# Squares built from the electrons' equations of motion: the out-of-plane π electrons of malononitrile with its C3–C4–N5 angle at 180°

Malononitrile (C₃H₂N₂, SMILES N#CCC#N, with its heavy atoms numbered from the left), with its C3–C4–N5 angle set to 180°. Bond lengths in Å: N1–C2, C4–N5 1.14. We keep 4 electrons in 4 atom-centred combinations of RHF/6-31G* orbitals, and freeze the other 30. They are 1 = p(N1), 2 = p(C2), 3 = p(C4), 4 = p(N5). Only the Coulomb integrals (pp|qq) are kept, and the mean field of the others is included in h.

H = Σ h_pq E_pq + ½ Σ (pq|rs) (E_pq E_rs − δ_qr E_ps), where E_pq = a†_p↑ a_q↑ + a†_p↓ a_q↓. It is defined by these rounded integrals, in units of 5 millihartree, with h_pq = h_qp and (pq|rs) = (qp|rs) = (rs|pq). Any others are zero.
h11 = −233, h22 = −229, h33 = −229, h44 = −233, h12 = −43, h13 = −2, h14 = 1, h23 = 3, h24 = −2, h34 = −43
(11|11) = 149, (11|22) = 78, (11|33) = 31, (11|44) = 25, (22|22) = 128, (22|33) = 42, (22|44) = 31, (33|33) = 128, (33|44) = 78, (44|44) = 149

Proved bounds are rounded outwards, and the gaps between them come from the printed numbers. Means, estimates and other approximate numbers below are rounded one at a time, so a list of them can miss its exact total in the last digit, and one that shows as zero may just be small. The bounds and gains that are used to compare choices come from unrounded coefficients, so a proof with rounded ones can differ from them. Choices that are combined are tuned again together, so their gains do not simply add.

The aim is to bound the lowest energy E of 4 electrons from below, with one pair of squares for each spin orbital. Write a1 = a_1↑, s1↓ = 2 a†_1↓ a_1↓ − 1, z1 = E_11 − 1, T12 = E_12 + E_21 and |A|² = A†A. In these terms,
H = −639 − 24.5 z1 − 14 z2 − 14 z3 − 24.5 z4 − 43 T12 − 2 T13 + T14 + 3 T23 − 2 T24 − 43 T34 + 74.5 z1² + 64 z2² + 64 z3² + 74.5 z4² + 78 z1 z2 + 31 z1 z3 + 25 z1 z4 + 42 z2 z3 + 31 z2 z4 + 78 z3 z4

## A trial state

For an upper bound use a Gutzwiller state ψ. Start from the determinant with these molecular orbitals, given as unnormalized combinations of orbitals 1 to 4:
two electrons in each of (0, 0, 4, 5) and (5, 4, 0, 0)
Expand it in occupations of the original orbitals, and multiply each term by g_p for every doubly occupied p, with g = (0.6, 0.8, 0.8, 0.6).
Summing exactly over its determinants gives, after rounding,
⟨z⟩ ≈ (0.05, −0.05, −0.05, 0.05), with the variances (0.32, 0.32, 0.32, 0.32)
⟨T12⟩ ≈ 1.87, ⟨T13⟩ ≈ 0.00, ⟨T14⟩ ≈ 0.00, ⟨T23⟩ ≈ 0.00, ⟨T24⟩ ≈ 0.00, ⟨T34⟩ ≈ 1.87
and E ≤ −761.37.

## The squares

The commutator [a_p, H] is a sum of hops h_pq a_q, plus a_p times the potential of the other electrons. Take an operator of that form, with adjustable coefficients:
B_p = (φ_p + Δ_p s_p↓) a_p + Σ f_pq a_q, with φ_p = v_p + Σ Λ_pq z_q, and both sums over q ≠ p.
If B_p were exactly [a_p, H − μN], and removing an electron from p and adding one to it each cost a sharp energy w, measured from the chemical potential μ, then w a_p + B_p and w a_p† − B_p† would both annihilate the ground state. Scaling w and B_p together only changes the weight of their squares, so our w needn't be that energy. So let G_p be (|w a_p + B_p|² + |w a_p† − B_p†|²)/4w, plus the same with the spins exchanged. Its terms with six fermion operators cancel, and expanding gives
G_p = w/2 + ½ Σ f_pq (1 − Λ_pq/2w) T_pq + Δ_p (2 z_p² − 1) + (1 + Δ_p/w) φ_p z_p + (Σ f_pq² + Δ_p² + φ_p²)/2w ≥ 0.
We allow an f_pq only where h_pq isn't zero. Then f_pq + f_qp ≈ 2 h_pq would pay for a whole hop, though it is usually best to pay for only part. Each Δ_p takes 2 Δ_p z_p² out of the repulsion, and the constant is least when w² ≈ Σ f_pq² + Δ_p² + v_p². Whatever hopping is left over can still be bounded by filling levels, and whatever repulsion is left over can be dropped, so long as it stays positive.

## Using only each orbital's own repulsion

Begin with every Λ = 0. For charges that add up to zero, the repulsion is at least about 27.2 Σ z², so equal Δ could be at most about 13.6. Tuning all the coefficients numerically, and keeping the best of five attempts after rounding, gives
w1 = 58.6, B1 = (−4.8 + 19.1 s1↓) a1 − 55.3 a2 − 1.3 a3 + 0.1 a4
w2 = 30.3, B2 = (2.5 + 9.7 s2↓) a2 − 28.6 a1 + 1.8 a3 − 0.7 a4
w3 = 30.4, B3 = (2.5 + 9.7 s3↓) a3 − 0.7 a1 + 1.9 a2 − 28.6 a4
w4 = 58.6, B4 = (−4.8 + 19.1 s4↓) a4 − 1.3 a2 − 55.3 a3

Expanded and rounded, without the terms that round to zero, these give
G1 ≈ 39.6 − 6.4 z1 − 27.7 T12 − 0.7 T13 + 0.1 T14 + 38.2 z1²
G2 ≈ 20.7 + 3.3 z2 − 14.3 T12 + 0.9 T23 − 0.4 T24 + 19.4 z2²
G3 ≈ 20.7 + 3.3 z3 − 0.4 T13 + T23 − 14.3 T34 + 19.4 z3²
G4 ≈ 39.6 − 6.4 z4 − 0.7 T24 − 27.7 T34 + 38.2 z4²

What the unrounded G leave is
H − Σ G ≈ −759.6 − 18.1 z1 − 17.3 z2 − 17.3 z3 − 18.1 z4 − 1.1 T12 − T13 + T14 + 1.2 T23 − T24 − 1.1 T34 + 36.3 z1² + 44.6 z2² + 44.6 z3² + 36.3 z4² + 78 z1 z2 + 31 z1 z3 + 25 z1 z4 + 42 z2 z3 + 31 z2 z4 + 78 z3 z4
Exact elimination shows that its quadratic part W(z), before rounding, is nonnegative for charges that add up to zero, so we can drop the square W(z − m), with the tuned centre m = (0.06, −0.06, −0.06, 0.06), which has the same sum as z. With the unrounded coefficients, that leaves a constant of at least −684.71 and a matrix of terms in the E_pq whose eigenvalues, rounded down, are −19.83, −19.74, −19.73 and −15.62. Filling the lowest gives E ≥ −684.71 − 2·19.83 − 2·19.74 = −763.85.

The lower bound is at most 2.48 below the upper bound. Evaluating each nonnegative part in ψ shows where that slack lies.

| part | slack |
| --- | --- |
| G1 | 0.06 |
| G2 | 0.09 |
| G3 | 0.10 |
| G4 | 0.06 |
| the dropped square W(z − m) | 1.88 |
| the one-electron part, above its minimum | 0.29 |

## Adding the other orbitals' charges

The Δ are limited by the patterns of charges on which W nearly vanishes, and it is smallest on about (−1.0, 1.0, −1.0, 1.0). These squares make each charge fluctuate, but say nothing about how different charges are correlated, so the bound acts as if they fluctuated together in the cheapest way. A term Λ_pq lets G_p limit the covariance of z_p and z_q, so it should help most where the covariance that the bound assumes is furthest from that in ψ. The table has every pair. The last column is the gain from allowing that pair's two Λ (computed, allowing several squares for each orbital, and not proved).

| pair | covariance that the bound assumes | in ψ | gain |
| --- | --- | --- | --- |
| 1–2 | −0.34 | −0.32 | 0.07 |
| 1–3 | 0.34 | 0.00 | 1.64 |
| 1–4 | −0.33 | 0.00 | 1.64 |
| 2–3 | −0.34 | 0.00 | 1.63 |
| 2–4 | 0.34 | 0.00 | 1.64 |
| 3–4 | −0.34 | −0.32 | 0.07 |

A pair can help with others though not alone, so we start from all those in the table, and leave out each in turn, smallest gain first, if 90% of their combined gain remains. With several squares still allowed, all the pairs in the table would together gain about 1.74, and 2–4 alone gives 1.64 of that. With nothing rounded and no margin left for rounding, the whole table would raise the bound from about −763.55 to −761.81 (computed, not proved). Tuning again as before, with just one G for each orbital, gives
w1 = 60.1, B1 = (−5 + 20.3 s1↓) a1 − 56.5 a2 − 1.4 a3 + 0.2 a4
w2 = 29.5, B2 = (2.5 + 9.8 s2↓ − 1.3 z4) a2 − 27.7 a1 + 1.9 a3 − 0.7 a4
w3 = 33.1, B3 = (2.7 + 11 s3↓) a3 − 0.8 a1 + 2.1 a2 − 31.1 a4
w4 = 56.5, B4 = (−4.9 + 19.1 s4↓ − 2.5 z2) a4 + 0.2 a1 − 1.4 a2 − 53.1 a3

Expanded and rounded, without the terms that round to zero, these give
G1 ≈ 40 − 6.7 z1 − 28.3 T12 − 0.7 T13 + 0.1 T14 + 40.6 z1²
G2 ≈ 19.8 + 3.3 z2 − 0.1 z4 − 13.9 T12 + T23 − 0.4 T24 + 19.6 z2² − 1.7 z2 z4
G3 ≈ 22.2 + 3.6 z3 − 0.4 T13 + 1.1 T23 − 15.6 T34 + 22 z3²
G4 ≈ 37.6 + 0.2 z2 − 6.6 z4 + 0.1 T14 − 0.7 T24 − 26.6 T34 + 0.1 z2² + 38.2 z4² − 3.3 z2 z4

What the unrounded G leave is
H − Σ G ≈ −758.5 − 17.8 z1 − 17.5 z2 − 17.6 z3 − 17.8 z4 − 0.9 T12 − 0.9 T13 + 0.8 T14 + T23 − 0.9 T24 − 0.9 T34 + 33.9 z1² + 44.3 z2² + 42 z3² + 36.3 z4² + 78 z1 z2 + 31 z1 z3 + 25 z1 z4 + 42 z2 z3 + 36.1 z2 z4 + 78 z3 z4
Exact elimination shows that its quadratic part W(z), before rounding, is nonnegative for charges that add up to zero, so we can drop the square W(z − m), with the tuned centre m = (0.11, −0.11, −0.11, 0.11), which has the same sum as z. With the unrounded coefficients, that leaves a constant of at least −680.38 and a matrix of terms in the E_pq whose eigenvalues, rounded down, are −20.47, −20.44, −20.39 and −16.8. Filling the lowest gives E ≥ −680.38 − 2·20.47 − 2·20.44 = −762.2.

The lower bound is at most 0.83 below the upper bound. Evaluating each nonnegative part in ψ shows where that slack lies.

| part | slack |
| --- | --- |
| G1 | 0.05 |
| G2 | 0.10 |
| G3 | 0.10 |
| G4 | 0.07 |
| the dropped square W(z − m) | 0.17 |
| the one-electron part, above its minimum | 0.35 |
| rounding of the total and of the rows above | −0.01 |

## Result

So −762.20 ≤ E ≤ −761.37 is proved for this Hamiltonian. The window is 0.83 wide (about 4.2 millihartree). Diagonalizing in floating point gives E ≈ −761.46, which isn't part of the proof.

# The same method for H₄⁻ on a square lattice with spacing 0.95 Å

H₄⁻, on the sites (0,0), (0,1), (1,0), (1,1) of a square lattice with spacing 0.95 Å. We keep all 5 electrons, in 4 atom-centred combinations of ROHF/STO-6G orbitals of the doublet. They are 1 = s(H1), 2 = s(H2), 3 = s(H3), 4 = s(H4). Only the Coulomb integrals (pp|qq) are kept, and the mean field of the others is included in h.

H = Σ h_pq E_pq + ½ Σ (pq|rs) (E_pq E_rs − δ_qr E_ps), where E_pq = a†_p↑ a_q↑ + a†_p↓ a_q↓. It is defined by these rounded integrals, in units of 10 millihartree, with h_pq = h_qp and (pq|rs) = (qp|rs) = (rs|pq). Any others are zero.
h11 = −165, h22 = −166, h33 = −166, h44 = −165, h12 = −30, h13 = −30, h14 = 4, h23 = 4, h24 = −30, h34 = −30
(11|11) = 89, (11|22) = 46, (11|33) = 46, (11|44) = 34, (22|22) = 89, (22|33) = 34, (22|44) = 46, (33|33) = 89, (33|44) = 46, (44|44) = 89

The aim is to bound the lowest energy E of 5 electrons from below, with one pair of squares for each spin orbital. Write a1 = a_1↑, s1↓ = 2 a†_1↓ a_1↓ − 1, z1 = E_11 − 1, T12 = E_12 + E_21 and |A|² = A†A. In these terms,
H = −410 + 5.5 z1 + 4.5 z2 + 4.5 z3 + 5.5 z4 − 30 T12 − 30 T13 + 4 T14 + 4 T23 − 30 T24 − 30 T34 + 44.5 z1² + 44.5 z2² + 44.5 z3² + 44.5 z4² + 46 z1 z2 + 46 z1 z3 + 34 z1 z4 + 34 z2 z3 + 46 z2 z4 + 46 z3 z4

## A trial state

For an upper bound use a Gutzwiller state ψ. Start from the determinant with these molecular orbitals, given as unnormalized combinations of orbitals 1 to 4:
two electrons in each of (20, 8, 8, −3) and (−3, 8, 8, 20)
one up electron in (0, 1, −1, 0)
Expand it in occupations of the original orbitals, and multiply each term by g_p for every doubly occupied p, with g = (0.75, 0.75, 0.75, 0.75).
Summing exactly over its determinants gives, after rounding,
⟨z⟩ ≈ (0.49, 0.01, 0.01, 0.49), with the variances (0.33, 0.30, 0.30, 0.33)
⟨T12⟩ ≈ 0.98, ⟨T13⟩ ≈ 0.98, ⟨T14⟩ ≈ −1.00, ⟨T23⟩ ≈ 0.02, ⟨T24⟩ ≈ 0.98, ⟨T34⟩ ≈ 0.98
and E ≤ −465.52.

## Using only each orbital's own repulsion

Begin with every Λ = 0. For charges that add up to zero, the repulsion is at least about 15.500 Σ z², so equal Δ could be at most about 7.7. Tuning all the coefficients numerically, and keeping the best of five attempts after rounding, gives
w1 = 11.2, B1 = (−4.4 + 7.1 s1↓) a1 − 5.6 a2 − 5.6 a3 + 2.8 a4
w2 = 13, B2 = (−5.5 + 8.2 s2↓) a2 − 6.5 a1 + 3.2 a3 − 6.5 a4
w3 = 13, B3 = (−5.5 + 8.2 s3↓) a3 − 6.5 a1 + 3.2 a2 − 6.5 a4
w4 = 11.2, B4 = (−4.4 + 7.1 s4↓) a4 + 2.8 a1 − 5.6 a2 − 5.6 a3

Expanded and rounded, without the terms that round to zero, these give
G1 ≈ 4.8 − 7.2 z1 − 2.8 T12 − 2.8 T13 + 1.4 T14 + 14.2 z1²
G2 ≈ 5.7 − 9 z2 − 3.3 T12 + 1.6 T23 − 3.3 T24 + 16.4 z2²
G3 ≈ 5.7 − 9 z3 − 3.3 T13 + 1.6 T23 − 3.3 T34 + 16.4 z3²
G4 ≈ 4.8 − 7.2 z4 + 1.4 T14 − 2.8 T24 − 2.8 T34 + 14.2 z4²

What the unrounded G leave is
H − Σ G ≈ −430.9 + 12.7 z1 + 13.5 z2 + 13.5 z3 + 12.7 z4 − 24 T12 − 24 T13 + 1.2 T14 + 0.8 T23 − 24 T24 − 24 T34 + 30.3 z1² + 28.1 z2² + 28.1 z3² + 30.3 z4² + 46 z1 z2 + 46 z1 z3 + 34 z1 z4 + 34 z2 z3 + 46 z2 z4 + 46 z3 z4
Exact elimination shows that its quadratic part W(z), before rounding, is nonnegative for charges that add up to zero, so we can drop the square W(z − m), with the tuned centre m = (0.35, 0.15, 0.15, 0.35), which has the same sum as z. With the unrounded coefficients, that leaves a constant of at least −691.8 and a matrix of terms in the E_pq whose eigenvalues, rounded down, are 12.49, 58.39, 58.39 and 108.3. Filling the lowest gives E ≥ −691.8 + 2·12.49 + 2·58.39 + 58.39 = −491.65.

The lower bound is at most 26.13 below the upper bound.

| part | slack |
| --- | --- |
| G1 | 2.47 |
| G2 | 4.27 |
| G3 | 4.27 |
| G4 | 2.47 |
| the dropped square W(z − m) | 10.42 |
| the one-electron part, above its minimum | 2.22 |
| rounding of the total and of the rows above | 0.01 |

## Adding the other orbitals' charges

The Δ are limited by the patterns of charges on which W nearly vanishes, and it is smallest on about (1.0, −1.0, −1.0, 1.0). The table has every pair. The last column is the gain from allowing that pair's two Λ (computed, allowing several squares for each orbital, and not proved).

| pair | covariance that the bound assumes | in ψ | gain |
| --- | --- | --- | --- |
| 1–2 | −0.17 | −0.11 | 1.83 |
| 1–3 | −0.17 | −0.11 | 1.83 |
| 1–4 | 0.17 | −0.12 | 3.77 |
| 2–3 | 0.17 | −0.09 | 3.75 |
| 2–4 | −0.17 | −0.11 | 1.83 |
| 3–4 | −0.17 | −0.11 | 1.83 |

A pair can help with others though not alone, so we start from all those in the table, and leave out each in turn, smallest gain first, if 90% of their combined gain remains. With several squares still allowed, all the pairs in the table would together gain about 4.34, and 1–4 and 2–3 alone give 4.34 of that. Tuning again as before, with just one G for each orbital, gives
w1 = 16.5, B1 = (−5.6 + 10.4 s1↓ − 3.7 z4) a1 − 8.3 a2 − 8.3 a3 + 4.5 a4
w2 = 16.9, B2 = (−6.2 + 10.5 s2↓ − 3.7 z3) a2 − 8.5 a1 + 4.8 a3 − 8.5 a4
w3 = 16.9, B3 = (−6.2 + 10.5 s3↓ − 3.7 z2) a3 − 8.5 a1 + 4.8 a2 − 8.5 a4
w4 = 16.5, B4 = (−5.6 + 10.4 s4↓ − 3.7 z1) a4 + 4.5 a1 − 8.3 a2 − 8.3 a3

Expanded and rounded, without the terms that round to zero, these give
G1 ≈ 6.9 − 9.1 z1 + 1.3 z4 − 4.2 T12 − 4.2 T13 + 2.5 T14 + 20.8 z1² + 0.4 z4² − 6 z1 z4
G2 ≈ 7.3 − 10.1 z2 + 1.4 z3 − 4.3 T12 + 2.7 T23 − 4.3 T24 + 21 z2² + 0.4 z3² − 6 z2 z3
G3 ≈ 7.3 + 1.4 z2 − 10.1 z3 − 4.3 T13 + 2.7 T23 − 4.3 T34 + 0.4 z2² + 21 z3² − 6 z2 z3
G4 ≈ 6.9 + 1.3 z1 − 9.1 z4 + 2.5 T14 − 4.2 T24 − 4.2 T34 + 0.4 z1² + 20.8 z4² − 6 z1 z4

What the unrounded G leave is
H − Σ G ≈ −438.3 + 13.4 z1 + 13.2 z2 + 13.2 z3 + 13.4 z4 − 21.6 T12 − 21.6 T13 − T14 − 1.3 T23 − 21.6 T24 − 21.6 T34 + 23.3 z1² + 23.1 z2² + 23.1 z3² + 23.3 z4² + 46 z1 z2 + 46 z1 z3 + 46.1 z1 z4 + 46 z2 z3 + 46 z2 z4 + 46 z3 z4
Exact elimination shows that its quadratic part W(z), before rounding, is nonnegative for charges that add up to zero, so we can drop the square W(z − m), with the tuned centre m = (0.29, 0.21, 0.21, 0.29), which has the same sum as z. With the unrounded coefficients, that leaves a constant of at least −699 and a matrix of terms in the E_pq whose eigenvalues, rounded down, are 15.02, 60.55, 60.56 and 101.43. Filling the lowest gives E ≥ −699 + 2·15.02 + 2·60.55 + 60.56 = −487.3.

The lower bound is at most 21.78 below the upper bound.

| part | slack |
| --- | --- |
| G1 | 3.75 |
| G2 | 6.02 |
| G3 | 6.02 |
| G4 | 3.75 |
| the dropped square W(z − m) | 0.27 |
| the one-electron part, above its minimum | 1.97 |

## Result

So −487.30 ≤ E ≤ −465.52 is proved for this Hamiltonian. The window is 21.78 wide (about 218 millihartree). Diagonalizing in floating point gives E ≈ −467.10, which isn't part of the proof.

# The same method for H₄⁻ on a square lattice with spacing 1.40 Å

H₄⁻, on the sites (0,0), (0,1), (1,0), (1,1) of a square lattice with spacing 1.40 Å. We keep all 5 electrons, in 4 atom-centred combinations of ROHF/STO-6G orbitals of the doublet. They are 1 = s(H1), 2 = s(H2), 3 = s(H3), 4 = s(H4). Only the Coulomb integrals (pp|qq) are kept, and the mean field of the others is included in h.

H = Σ h_pq E_pq + ½ Σ (pq|rs) (E_pq E_rs − δ_qr E_ps), where E_pq = a†_p↑ a_q↑ + a†_p↓ a_q↓. It is defined by these rounded integrals, in units of 10 millihartree, with h_pq = h_qp and (pq|rs) = (qp|rs) = (rs|pq). Any others are zero.
h11 = −142, h22 = −142, h33 = −142, h44 = −142, h12 = −14, h13 = −14, h24 = −14, h34 = −14
(11|11) = 82, (11|22) = 36, (11|33) = 36, (11|44) = 25, (22|22) = 82, (22|33) = 25, (22|44) = 36, (33|33) = 82, (33|44) = 36, (44|44) = 82

The aim is to bound the lowest energy E of 5 electrons from below, with one pair of squares for each spin orbital. Write a1 = a_1↑, s1↓ = 2 a†_1↓ a_1↓ − 1, z1 = E_11 − 1, T12 = E_12 + E_21 and |A|² = A†A. In these terms,
H = −374 − 4 z1 − 4 z2 − 4 z3 − 4 z4 − 14 T12 − 14 T13 − 14 T24 − 14 T34 + 41 z1² + 41 z2² + 41 z3² + 41 z4² + 36 z1 z2 + 36 z1 z3 + 25 z1 z4 + 25 z2 z3 + 36 z2 z4 + 36 z3 z4

## A trial state

For an upper bound use a Gutzwiller state ψ. Start from the determinant with these molecular orbitals, given as unnormalized combinations of orbitals 1 to 4:
two electrons in each of (20, 8, 8, −3) and (−3, 8, 8, 20)
one up electron in (0, 1, −1, 0)
Expand it in occupations of the original orbitals, and multiply each term by g_p for every doubly occupied p, with g = (0.5, 0.55, 0.55, 0.5).
Summing exactly over its determinants gives, after rounding,
⟨z⟩ ≈ (0.43, 0.07, 0.07, 0.43), with the variances (0.30, 0.24, 0.24, 0.30)
⟨T12⟩ ≈ 0.89, ⟨T13⟩ ≈ 0.89, ⟨T24⟩ ≈ 0.89, ⟨T34⟩ ≈ 0.89
and E ≤ −376.89.

## Using only each orbital's own repulsion

Begin with every Λ = 0. For charges that add up to zero, the repulsion is at least about 17.500 Σ z², so equal Δ could be at most about 8.7. Tuning all the coefficients numerically, and keeping the best of five attempts after rounding, gives
w1 = 12.7, B1 = (−5.3 + 8.7 s1↓) a1 − 6.4 a2 − 6.4 a3
w2 = 12.7, B2 = (−5.3 + 8.7 s2↓) a2 − 6.3 a1 − 6.3 a4
w3 = 12.7, B3 = (−5.3 + 8.7 s3↓) a3 − 6.3 a1 − 6.3 a4
w4 = 12.7, B4 = (−5.3 + 8.7 s4↓) a4 − 6.4 a2 − 6.4 a3

Expanded and rounded, without the terms that round to zero, these give
G1 ≈ 5 − 8.9 z1 − 3.2 T12 − 3.2 T13 + 17.4 z1²
G2 ≈ 4.9 − 8.9 z2 − 3.2 T12 − 3.2 T24 + 17.4 z2²
G3 ≈ 4.9 − 8.9 z3 − 3.2 T13 − 3.2 T34 + 17.4 z3²
G4 ≈ 5 − 8.9 z4 − 3.2 T24 − 3.2 T34 + 17.4 z4²

What the unrounded G leave is
H − Σ G ≈ −393.6 + 4.9 z1 + 4.9 z2 + 4.9 z3 + 4.9 z4 − 7.7 T12 − 7.7 T13 − 7.7 T24 − 7.7 T34 + 23.6 z1² + 23.6 z2² + 23.6 z3² + 23.6 z4² + 36 z1 z2 + 36 z1 z3 + 25 z1 z4 + 25 z2 z3 + 36 z2 z4 + 36 z3 z4
Exact elimination shows that its quadratic part W(z), before rounding, is nonnegative for charges that add up to zero, so we can drop the square W(z − m), with the tuned centre m = (0.25, 0.25, 0.25, 0.25), which has the same sum as z. With the unrounded coefficients, that leaves a constant of at least −575.6 and a matrix of terms in the E_pq whose eigenvalues, rounded down, are 25.68, 40.98, 40.98 and 56.28. Filling the lowest gives E ≥ −575.6 + 2·25.68 + 2·40.98 + 40.98 = −401.3.

The lower bound is at most 24.41 below the upper bound.

| part | slack |
| --- | --- |
| G1 | 3.75 |
| G2 | 2.77 |
| G3 | 2.77 |
| G4 | 3.75 |
| the dropped square W(z − m) | 8.03 |
| the one-electron part, above its minimum | 3.33 |
| rounding of the total and of the rows above | 0.01 |

## Adding the other orbitals' charges

The Δ are limited by the patterns of charges on which W nearly vanishes, and it is smallest on about (1.0, −1.0, −1.0, 1.0). The table has every pair. The last column is the gain from allowing that pair's two Λ (computed, allowing several squares for each orbital, and not proved).

| pair | covariance that the bound assumes | in ψ | gain |
| --- | --- | --- | --- |
| 1–2 | −0.15 | −0.09 | 1.31 |
| 1–3 | −0.15 | −0.09 | 1.31 |
| 1–4 | 0.15 | −0.12 | 2.71 |
| 2–3 | 0.15 | −0.06 | 2.71 |
| 2–4 | −0.15 | −0.09 | 1.31 |
| 3–4 | −0.15 | −0.09 | 1.31 |

A pair can help with others though not alone, so we start from all those in the table, and leave out each in turn, smallest gain first, if 90% of their combined gain remains. With several squares still allowed, all the pairs in the table would together gain about 3.08, and 1–4 and 2–3 alone give 3.08 of that. Tuning again as before, with just one G for each orbital, gives
w1 = 16.5, B1 = (−6.1 + 11.3 s1↓ − 3.3 z4) a1 − 8.3 a2 − 8.3 a3
w2 = 16.5, B2 = (−6.1 + 11.3 s2↓ − 3.3 z3) a2 − 8.3 a1 − 8.3 a4
w3 = 16.5, B3 = (−6.1 + 11.3 s3↓ − 3.3 z2) a3 − 8.3 a1 − 8.3 a4
w4 = 16.5, B4 = (−6.1 + 11.3 s4↓ − 3.3 z1) a4 − 8.3 a2 − 8.3 a3

Expanded and rounded, without the terms that round to zero, these give
G1 ≈ 6.1 − 10.3 z1 + 1.2 z4 − 4.2 T12 − 4.2 T13 + 22.6 z1² + 0.3 z4² − 5.6 z1 z4
G2 ≈ 6.1 − 10.3 z2 + 1.2 z3 − 4.2 T12 − 4.2 T24 + 22.6 z2² + 0.3 z3² − 5.6 z2 z3
G3 ≈ 6.1 + 1.2 z2 − 10.3 z3 − 4.2 T13 − 4.2 T34 + 0.3 z2² + 22.6 z3² − 5.6 z2 z3
G4 ≈ 6.1 + 1.2 z1 − 10.3 z4 − 4.2 T24 − 4.2 T34 + 0.3 z1² + 22.6 z4² − 5.6 z1 z4

What the unrounded G leave is
H − Σ G ≈ −398.5 + 5.1 z1 + 5.1 z2 + 5.1 z3 + 5.1 z4 − 5.7 T12 − 5.7 T13 − 5.7 T24 − 5.7 T34 + 18.1 z1² + 18.1 z2² + 18.1 z3² + 18.1 z4² + 36 z1 z2 + 36 z1 z3 + 36.1 z1 z4 + 36.1 z2 z3 + 36 z2 z4 + 36 z3 z4
Exact elimination shows that its quadratic part W(z), before rounding, is nonnegative for charges that add up to zero, so we can drop the square W(z − m), with the tuned centre m = (0.25, 0.25, 0.25, 0.25), which has the same sum as z. With the unrounded coefficients, that leaves a constant of at least −581.02 and a matrix of terms in the E_pq whose eigenvalues, rounded down, are 29.72, 41.12, 41.12 and 52.52. Filling the lowest gives E ≥ −581.02 + 2·29.72 + 2·41.12 + 41.12 = −398.22.

The lower bound is at most 21.33 below the upper bound.

| part | slack |
| --- | --- |
| G1 | 5.49 |
| G2 | 3.90 |
| G3 | 3.90 |
| G4 | 5.49 |
| the dropped square W(z − m) | 0.07 |
| the one-electron part, above its minimum | 2.49 |
| rounding of the total and of the rows above | −0.01 |

## Result

So −398.22 ≤ E ≤ −376.89 is proved for this Hamiltonian. The window is 21.33 wide (about 213 millihartree). Diagonalizing in floating point gives E ≈ −377.88, which isn't part of the proof.